One electron on the bare nuclei of CH₇PSi (SMILES [SiH3]CP)

The 10 nuclei of CH₇PSi are fixed by this idealized Z-matrix, in bohr and degrees:
Si1
C2 Si1 3.5
P3 C2 3.5 Si1 111
H4 Si1 2.8 C2 111 P3 60
H5 Si1 2.8 C2 110 P3 180
H6 Si1 2.8 C2 111 P3 −60
H7 C2 2.05 Si1 110 H4 −60
H8 C2 2.05 Si1 110 H4 180
H9 P3 2.7 C2 99 Si1 −50
H10 P3 2.7 C2 99 Si1 50
One nonrelativistic electron in ℝ³ has H = −½Δ − Σ Zᵢ/rᵢ in atomic units. We enclose the deepest levels of this ion, CH₇PSi⁴¹⁺.

Bounds are rounded outwards (lower ones down, upper ones up). Percentages come from the printed numbers.

Near a nucleus Z, the other 9 attract by Φ + U₁ + U₂ + …, where the multipole Uₗ has the angular mean square (Mₗrˡ)²/(2l+1), so M₁ is the field. Its 1s level should be near e = −Z²/2 − Φ. Distances are shown rounded, but all sums use them unrounded.
Si1: Φ = 6/3.5 + 15/5.77 + 3×1/2.8 + 2×1/4.62 + 2×1/5.78 ≈ 6.165, so e ≈ −104.165. The fields, 0.49 from C2, 0.45 from P3, 0.13 from H4, 0.13 from H5 and 5 more, combine to M₁ = 0.891; M₂ = 0.167 and M₃ = 0.072.
P3: Φ = 14/5.77 + 6/3.5 + 2×1/6.49 + 1/8.21 + 2×1/4.58 + 2×1/2.7 ≈ 5.748, so e ≈ −118.248. The fields, 0.49 from C2, 0.42 from Si1, 0.14 from H9, 0.14 from H10 and 5 more, combine to M₁ = 1.02; M₂ = 0.153 and M₃ = 0.058.

Cutting space into disjoint balls and their exterior, with Neumann conditions, lowers every level. For a nucleus alone in a ball of radius d, the slopes of hydrogen's regular s and p solutions at Zd give floors, in units of Z²: P (d = 1) has its first two levels above −0.501×225 and −0.126×225; Si (d = 1) has its first two levels above −0.501×196 and −0.127×196; C (d = 0.7) has no level under −0.522×36; H (d = 0.6) has no level under −2.557. In P3's ball the others attract by at most Σ Z/(distance − 1) ≈ 14/4.77 + 6/2.5 + 2×1/5.49 + 1/7.21 + 2×1/3.58 + 2×1/1.7, which rounds up to 7.6. The exterior's potential is harmonic, so it is lowest on some ball's surface. For each ball, here are that attraction, the floors under its first two levels, and the floor under the potential on its surface.
ball | others | first | second | surface
Si1 | 8.2 | −106.4 | −33.1 | −22.2
C2 | 13.1 | −31.9 | – | −21.7
P3 | 7.6 | −120.4 | −36.0 | −22.6
H7 (the worst H) | 12.7 | −15.3 | – | −14.4
So at most 2 levels lie under ρ = −36, set by P3's second level, and the ground energy is at least −120.4, against −882 for the united atom. The balls tried give no ρ a full hartree above the 1s levels of C, so those aren't enclosed.

With that count, Temple's lower bound lies about σ²/(−36 − e) under the energy of a trial function with variance σ². A plain 1s has σ² ≈ M₁²/Z² + 9M₂²/2Z⁴ + 45M₃²/Z⁶. The factor 1 + Σ Uₗ(1/(lZ²) + r/((l+1)Z)), over l ≤ L, cancels those multipoles and gains about 9M₁²/4Z⁴ + 15M₂²/2Z⁶ + 525M₃²/8Z⁸.
Si1: σ² ≈ 0.891²/196 + 0.167²/8537 + 0.072²/167323 ≈ 0.0041, and with every remainder bounded it is at most 0.0041, costing 0.0041/68.2 = 6.0×10⁻⁵. Polarizing gains 4.6×10⁻⁵ + 2.8×10⁻⁸ + 2.3×10⁻¹⁰, and leaves σ² ≤ 3.6×10⁻⁶, 4.9×10⁻⁸, 1.6×10⁻⁸ for L = 1, 2, 3.
P3: σ² ≈ 1.02²/225 + 0.153²/11250 + 0.058²/253125 ≈ 0.0046, and with every remainder bounded it is at most 0.0047, costing 0.0047/82.2 = 5.7×10⁻⁵. Polarizing gains 4.6×10⁻⁵ + 1.5×10⁻⁸ + 8.6×10⁻¹¹, and leaves σ² ≤ 2.4×10⁻⁶, 3.0×10⁻⁸, 1.6×10⁻⁸ for L = 1, 2, 3.

Lehmann's method treats the 2 functions together: if (H−λ)(H−ρ) is negative on the span of m of them, m levels lie between λ and ρ. Terms between sites are bounded by Cauchy–Schwarz. This and Ritz's upper bounds take 0.2 s of interval arithmetic. The table has each level's enclosure without polarization, its widths before rounding as L grows, and the best enclosure.
level | near | L=0 | widths at L=1, 2, 3 | best | width/Φ
1 | P3 | [−118.248411, −118.248353] | 3×10⁻⁸, 3×10⁻¹⁰, 2×10⁻¹⁰ | [−118.248400027, −118.248400026] | 2×10⁻⁸%
2 | Si1 | [−104.164815, −104.164755] | 5×10⁻⁸, 7×10⁻¹⁰, 2×10⁻¹⁰ | [−104.164801702, −104.164801701] | 2×10⁻⁸%

To more digits Si1's e is in [−104.1647553, −104.1647552], so level 2 lies between 4.64×10⁻⁵ and 4.66×10⁻⁵ below it. The balls' −120.4 was 1.8% too low.